Bose–Bose mixture on the two-leg ladder at filling 1/2 + 1/4

Each site of the infinite two-leg ladder holds any number of bosons a and b, with n = n_a + n_b. A site has 2 leg bonds and 1 rung bond.
H = −Σ_leg K_ij − 3 Σ_rung K_ij + Σ u_i, with K_ij = a_i†a_j + ¼b_i†b_j + h.c. and u = 4n_a(n_a − 1) + 4n_b(n_b − 1) + 6n_a n_b.
Bound e, the lowest energy per site at mean density ⟨n_a⟩ = 1/2 and ⟨n_b⟩ = 1/4.

Bounds and percentage ranges are rounded outwards (lower ends down, upper ends up). Gaps and other percentages come from the printed numbers.

Anderson's bound writes H as a sum of overlapping cluster Hamiltonians h, each at least its lowest level. A chemical potential handles the density: replacing u by v = u + 1.77n_a − 1.07n_b shifts e by 0.6175. Each h conserves N = Σ n, so small N can be diagonalized (levels at or near the minimum are rounded down, to certified floors). For the tail of large N, h is bounded by a sum of one-site floors, since K_ij ≤ κ_i + κ_j with κ = n_a + ¼n_b, and minimizing over the composition gives u ≥ (7/2)n² − 4n. Of the coefficients of n_a and n_b, the lower is used for n.
A leg bond has h = −K₁₂ + 0.2(v₁ + v₂). On |a, b⟩, |ab, 0⟩ (symmetrized) it is [0.14, −5/4; −5/4, 1.34]. For N = 0…3 the lowest levels, with their (N_a, N_b), are 0, −0.6461 (1, 0), −0.6466 (1, 1), −0.053 (1, 2). For whole n the floor is 0.7n² − 1.446n ≥ 0.7n − 1.492 on each end, so h ≥ 0.7N − 2.984, which is at least −0.184 from N = 4 on.
A rung bond has 3 times the h of a leg bond.
So e ≥ −0.6175 − 0.6466 + 1/2 × (−1.9398) ≥ −2.234.

For the star of bonds around a site, let h be 0.58u + 0.85n_a − 0.69n_b at the centre, plus the mean of 0.14u + 0.5n_a − 0.02n_b − K over its 2 leg neighbours, plus 0.28u + 0.67n_a − 0.25n_b − 1.5K for its rung neighbour. For N = 0…8 the lowest levels, with their (N_a, N_b), are 0, −0.953 (1, 0), −1.218 (2, 0), −1.2234 (2, 1), −1.197 (0, 4), −0.776 (1, 4), −0.226 (2, 4), 0.547 (3, 4), 1.522 (3, 5). For whole n the floor is 2.03n² − 3.97n ≥ n − 2.94 on the centre, 0.245n² − 0.53n ≥ n − 2.385 on each of 2 tips and 0.98n² − 1.95n ≥ n − 1.98 on one tip, so h ≥ N − 9.69, which is at least −0.69 from N = 9 on. The stars add up to H with u replaced by u + 2.02n_a − 0.96n_b, so e ≥ −0.77 − 1.2234 ≥ −1.994.

Trial states bound e from above. The best Gutzwiller product of one-site states that was found has probabilities P(0), P(1), … ≈ 0.347, 0.559, 0.090, 0.004, <0.001, … with |⟨a⟩| = 0.65 and |⟨b⟩| = 0.43. From its unrounded amplitudes, on-site energy 0.7129 and hopping −2.3668 give e ≤ −1.653. Products of clusters of 2 sites, holding all the rung bonds, give −1.759. Matrix-product states of bond dimension 2, 4 and 8 give −1.803, −1.831 and −1.836.

In the table, a cluster's bonds first have equal weights within a class, each with its share of its ends. Then each u, n_a, n_b and bond gets its own weight. The chemical potential is optimized for every entry. Sectors up to the listed N (lower for a row's smaller clusters) are certified one by one, on symmetric states, which hold the lowest level by Perron–Frobenius. Gaps from the reweighted bounds to −1.836 are relative to T = 2.41, the size of the hopping energy in the matrix-product state.
clusters | sites | N ≤ | states in the largest sector | e ≥ (equal) | e ≥ (reweighted) | gap | seconds
bonds | 2, 2 | 18 | 50 | −2.234 | −2.234 | 17% | 1
pairs of adjacent bonds of one class + rung bonds | 3, 2 | 7 | 78 | −2.180 | −2.175 | 14% | 0.4
stars | 4 | 8 | 653 | −2.005 | −1.994 | 6.6% | 1
4-rings | 4 | 8 | 313 | −1.999 | −1.999 | 6.8% | 0.5

Once averaged over the lattice's symmetries, a state has the same ⟨n⟩, ⟨u⟩ and ⟨K⟩ throughout each class, and reweighting exploits that. The optimum of the equally weighted stars has these uncertified averages:
part | averages | its best share of the class's u or K
α: 1 site of degree 3 | ⟨n⟩ = 0.74, ⟨u⟩ = 0.53 | 0.58
β: 2 sites of degree 1 | ⟨n⟩ = 0.79, ⟨u⟩ = 0.42 | 0.14
γ: 1 site of degree 1 | ⟨n⟩ = 0.75, ⟨u⟩ = 0.47 | 0.28
2 leg bonds α–β | ⟨K⟩ = 0.90 | 1.00
1 rung bond α–γ | ⟨K⟩ = 1.06 | 1.00
After reweighting, ⟨u⟩ = 0.53 on sites, ⟨K⟩ = 0.97 on leg bonds and ⟨K⟩ = 1.03 on rung bonds. Leaving the weights of n or of u unoptimized gives −2.003 or −2.000. With all weights free, also making equivalent sites agree on every P(n) up to n = 4 adds nothing visible. At the reweighted optimum (−1.994) the 4-site cluster has N = 3, and P(n) ≈ 0.328, 0.596, 0.075, 0.001, <0.001, … on a site of degree 3, against 0.329, 0.593, 0.076, 0.002, <0.001, … in the matrix-product state. Thus −1.994 ≤ e ≤ −1.836, and the Gutzwiller bound is too high by 7.5% to 15% of T.

With the hopping scaled by s, using reweighted stars:
s | e ≥ | Gutzwiller e ≤
1/4 | −0.362 | −0.224
1/2 | −0.843 | −0.588
3/4 | −1.393 | −1.085
5/4 | −2.635 | −2.261
3/2 | −3.293 | −2.891
2 | −4.636 | −4.192
As e is concave in s, the true hopping energy at s = 1 is at least (−4.636 + 1.836)/1 = −2.8 and at most (−1.836 + 0.843)/0.5 = −1.986.